First stop band for sound in a laminate of six layers

Longitudinal waves cross an infinite laminate of period 1, obeying −(p u′)′ = λ w u with λ = (2πν)². Its layers have thicknesses d = 0.05, 0.1, 0.35, 0.2, 0.1 and 0.2, moduli p = 20, 2, 20, 1, 1 and 10, and densities w = 5, 1, 1, 12, 5 and 1. Bound the frequencies ν₁ and ν₂ at the edges of the first gap.

Bounds are rounded outwards (lower ones down, upper ones up). Percentages come from the printed numbers, and those after “at least” are rounded down.

The edges are the two lowest antiperiodic eigenvalues λⱼ = 1/xⱼ, and by Hadamard's theorem the period's transfer matrix has (2 + tr T)/4 = Π(1 − λxⱼ). A layer with r = d/p, m = wd and φ² = λrm multiplies (u, pu′) by [[cos φ, r sin φ/φ], [−λm sin φ/φ, cos φ]]. The running product T is a power series with exact rational coefficients, shown here cut short and rounded:

through layer | r | m | T₁₁ | T₁₂ | T₂₁ | T₂₂
1 | 0.0025 | 0.25 | 1 − 0.0003125λ + 1.6276×10⁻⁸λ² | 0.0025 − 2.6042×10⁻⁷λ | −0.25λ + 2.6042×10⁻⁵λ² | 1 − 0.0003125λ + 1.6276×10⁻⁸λ²
2 | 0.05 | 0.1 | 1 − 0.0153125λ + 1.3558×10⁻⁵λ² | 0.0525 − 6.3802×10⁻⁵λ | −0.35λ + 0.00076563λ² | 1 − 0.0030625λ + 2.0736×10⁻⁶λ²
3 | 0.0175 | 0.35 | 1 − 0.0245λ + 8.1667×10⁻⁵λ² | 0.07 − 0.00029604λ | −0.7λ + 0.0075542λ² | 1 − 0.0245λ + 5.4104×10⁻⁵λ²
4 | 0.2 | 2.4 | 1 − 0.4045λ + 0.0282725λ² | 0.27 − 0.037996λ | −3.1λ + 0.42635λ² | 1 − 0.4325λ + 0.029685λ²
5 | 0.1 | 0.5 | 1 − 0.7395λ + 0.083708λ² | 0.37 − 0.088829λ | −3.6λ + 0.71027λ² | 1 − 0.5925λ + 0.060724λ²
6 | 0.02 | 0.2 | 1 − 0.8135λ + 0.099441λ² | 0.39 − 0.10143λ | −3.8λ + 0.86550λ² | 1 − 0.6685λ + 0.079725λ²

The full, unrounded product has
(2 + tr T)/4 ≈ 1 − 0.3705 λ + 0.0447915 λ² − 0.00214733 λ³ + 5.46062×10⁻⁵ λ⁴ − 8.55621×10⁻⁷ λ⁵ + …

The xⱼ are the Green's operator's eigenvalues, all positive, and Newton's identities give its traces sₙ = Σ xⱼⁿ:
s₁ = Σr Σm/4 = 0.39×3.8/4 = 0.3705
s₂ ≈ 0.3705 s₁ − 0.0447915 × 2 ≈ 0.0476873
s₃ ≈ 0.3705 s₂ − 0.0447915 s₁ + 0.00214733 × 3 ≈ 0.00751488
s₄ ≈ 0.3705 s₃ − 0.0447915 s₂ + 0.00214733 s₁ − 5.46062×10⁻⁵ × 4 ≈ 0.00122544
s₅ ≈ 0.3705 s₄ − 0.0447915 s₃ + 0.00214733 s₂ − 5.46062×10⁻⁵ s₁ + 8.55621×10⁻⁷ × 5 ≈ 0.000203870

Since x₁ ≤ s₁, ν₁ ≥ 0.261 (Lyapunov, Krein). The ratio sₙ/sₙ₋₁ bounds x₁ from below, being a weighted mean of the xⱼ. Likewise the roots of (s₃ − xs₂)(s₅ − xs₄) = (s₄ − xs₃)² are Ritz values, and bound x₁ and x₂ from below. From these s₂ to s₅, x² − 0.26112x + 0.015452 ≈ 0, so x₁ ≥ 0.17048 and x₂ ≥ 0.0906. Each leaves less of s₅ for the other: x₁⁵ + x₂⁵ ≤ s₅, with x₂ ≤ x₁, gives x₁ ≤ 0.18165 and x₂ ≤ 0.144. The exact traces confirm all four. Without rounding, in terms of ν = 1/(2π√x), and ending at other traces, against a true gap of about 0.0705765 (uncertified, from the roots of 2 + tr T):

last trace | ν₁ | ν₂ | share of the gap proved
1 | ≥ 0.261 | ≥ 0.369 | none
2 | [0.340, 0.444] | ≥ 0.405 | none
3 | [0.359, 0.401] | ≥ 0.406 | 7.08%
4 | [0.367, 0.393] | [0.411, 1.039] | 25.5%
5 | [0.373, 0.386] | [0.420, 0.529] | 48.2%
6 | [0.3776, 0.3798] | [0.439, 0.459] | 83.9%
7 | [0.37844, 0.37867] | [0.4474, 0.4504] | 97.4%
8 | [0.378528, 0.378551] | [0.44888, 0.44929] | 99.6%
9 | [0.3785367, 0.3785390] | [0.449082, 0.449138] | 99.95%

Nine traces take 32 ms and forbid 0.3785390 < ν < 0.449082, a band 17% as wide as its central frequency. By their upper bounds, the two edges supply at least 47% and 33% of s₁, and 73% and 26% of s₃. The travel time is Σ√(rm) ≈ 0.0250 + 0.0707 + 0.0783 + 0.693 + 0.224 + 0.0632, so Bragg's condition gives ν ≈ 0.433, inside the gap.